Weighted cluster bounds for the periodic Anderson model on the triangular bilayer at n = 13/6

Spin-½ electrons move on an infinite two-dimensional lattice with sites A and B in each cell. Each site i also has a second orbital, labelled i′. Each cell's bonds, with the far end's cell offset in brackets, are of two types:
  α: A–A(1,0), B–B(1,0), A–A(0,1), B–B(0,1), A–A(1,1), B–B(1,1), with t = 1
  β (between the layers): A–B, with t = 0.5
Each site has seven bonds.

  H = −Σ_bonds t T_ij + Σ_sites [U₂ d_i′ + ε′ n_i′ − v T_ii′],

with T_ij = Σ_σ (c†_iσ c_jσ + h.c.), n_i = n_i↑ + n_i↓ and d_i = n_i↑ n_i↓. Here U₂ = 2, ε′ = −1 and v = 1.5. There are n = 13/6 electrons per site, or 13/3 per cell, and e is the ground-state energy per site. How well do clusters of 2 to 4 sites, and stars, bound e from below?

Bounds are rounded outwards (lower ones down, upper ones up), and levels are rounded down unless marked “about”. Unless stated otherwise, gaps and percentages come from the printed numbers.

Single bonds. Sharing each site's terms equally among its bonds writes H − μ Σ (n_i + n_i′), with μ = 0.8, as a sum of two-site operators h.
  α, 6 per cell: h = −T_12 − (3/14)(T_11′ + T_22′) + (2/7)(d_1′ + d_2′) − (9/35)(n_1′ + n_2′) − (4/35)(n_1 + n_2). With N = 0 to 8 electrons the lowest levels are 0, −24/35 − (3/14)√5 ≥ −1.1649, −2.3295, −2.6198, −2.8469, −2.8484, −2.7866, −48/35 − (3/14)√5 ≥ −1.8506 and −32/35.
  β, 1 per cell: h = −0.5 T_12 − (3/14)(T_11′ + T_22′) + (2/7)(d_1′ + d_2′) − (9/35)(n_1′ + n_2′) − (4/35)(n_1 + n_2). The levels are 0, −61/140 − (1/28)√61 ≥ −0.7147, −1.4259, −1.7318, −1.9536, −1.9604, −1.8830, −157/140 − (1/28)√61 ≥ −1.4004 and −32/35.
A cell has ⟨Σ (n_i + n_i′)⟩ = 13/3, so e ≥ [6 × (−2.8484) − 1.9604 + 0.8 × 13/3]/2 ≥ −7.7921.

Stars. Give each site its own terms, with μ = 0.5, and half of each of its bonds. Its neighbours then enter through a single orbital 2, with hopping ½√(Σt²).
  Σt² = 6 × 1² + 0.5², so h = −1.25 T_12 − 1.5 T_11′ + 2 d_1′ − 1.5 n_1′ − 0.5 n_1, with lowest levels 0, −2.7956, −5.2336, −5.5869, −5.5888, −3.9115 and −2 for N = 0 to 6.
So e ≥ [2 × (−5.5888) + 0.5 × 13/3]/2 ≥ −4.5055.

Upper bounds come from trial states. Uncorrelated sites, filled at random so as to minimize just the on-site terms, have energy about −3.2980. A Hartree–Fock state (local spins up to 0.10 per orbital, a net spin of 0.06 per site) gives e ≤ −4.2280. Separate strips holding 3/7 of the bonds, in matrix-product states of bond dimension 50, give e ≤ −3.7517. A gap is the distance from a lower bound to −4.2280, relative to the energy −3.2980 + 4.2280 = 0.9300 gained over the uncorrelated sites.

Anderson's clusters. Averaging a ground state over the lattice's symmetries keeps its energy and gives equivalent terms equal means. All sites are equivalent. So if a cluster operator h has the same total coefficient, for each type of term, as one cell of H − μ Σ (n_i + n_i′), then 2e − (13/3)μ = ⟨h⟩, which is at least the lowest level λ of h over all sectors of particle number and Sᶻ. Each bound has its own best μ, and a cluster's means refer to a mixture of the lowest states of h with the right density. The table gives the lower bound on e when each total is shared equally, and when the shares are optimized. Sites are named by position, so B10 is site B of cell (1,0).
row | sites | shape | bonds | largest sector | equal weights | optimized | gap | seconds
(a) | A00 B00 A01 | path | 1α 1β | 400 | −7.9167 | −7.3581 | 337% | 0.8
(b) | A00 B00 A01 A11 | triangle, one dangling site | 3α 1β | 4900 | −5.8836 | −5.6014 | 148% | 9
No row reaches the star bound.

Number the sites as listed, from 1. Row (a) has bonds α 13, β 12. In its certificate, at μ = 0.7, h is the sum over rows of the coefficient times the average of the operators.
operators | equal share | mean at equal shares (uncertified) | optimized coefficient, rounded
T_ii′, total −3:
  T_11′ | 1/3 | 0.45 | −1.8
  T_22′ | 1/3 | 1.96 | 0
  T_33′ | 1/3 | 0.47 | −1.2
d_i′, total 4:
  d_1′ | 1/3 | 0.25 | 2
  d_2′ | 1/3 | 0.21 | 0
  d_3′ | 1/3 | 0.27 | 2
n_i′, total −3.4:
  n_1′ | 1/3 | 1.23 | −1.71
  n_2′ | 1/3 | 1.00 | 0
  n_3′ | 1/3 | 1.24 | −1.69
n_i, total −1.4:
  n_1 | 1/3 | 1.01 | −0.7
  n_2 | 1/3 | 1.00 | 0.01
  n_3 | 1/3 | 1.01 | −0.71
The terms that leave no choice add −6 T_13 − 0.5 T_12.
With 0, 1, 2, … electrons the lowest levels are about 0.00, −7.15, −14.30, −16.24, −17.716, −17.749, −17.751, −17.751, −17.751, −17.64, −17.09, −11.35, −5.60. The proved minimum gives e ≥ [−17.7508 + 0.7 × 13/3]/2 ≥ −7.3588. A separate certificate, not shown, has less rounded coefficients, and its own minimum over all particle numbers gives −7.3581. Equal weights let ⟨T_22′⟩ exceed ⟨T_11′⟩ by 1.51, and the optimum brings both to about 0.70.

Reweighting (a) gains 0.5586, or 15% of its gap at equal weights. By the unrounded bounds of separate runs, reweighting only T_ii′ gives 76% of that gain, only n_i′ with n_i gives 6% and only d_i′ gives 1%. Reweighting all but T_ii′ gives 16%, all but n_i′ with n_i gives 78% and all but d_i′ gives 93%.

The gap 3.1301 of (a) splits among the terms of H by the difference of their uncertified means:
term | coefficient per site | mean in the bound | in the best trial state | part of the gap
T_ii′ | −1.5 | 0.699 | 1.549 | −1.275
T_ij on α bonds | −3 | 1.829 | 0.450 | 4.137
T_ij on β bonds | −0.25 | 0.313 | 0.208 | 0.026
d_i′ | 2 | 0.205 | 0.335 | 0.260
n_i′ | −1 | 1.156 | 1.174 | −0.018

Result: −4.5055 ≤ e ≤ −4.2280, a gap of 30%. The lower bound comes from the stars, as worked above.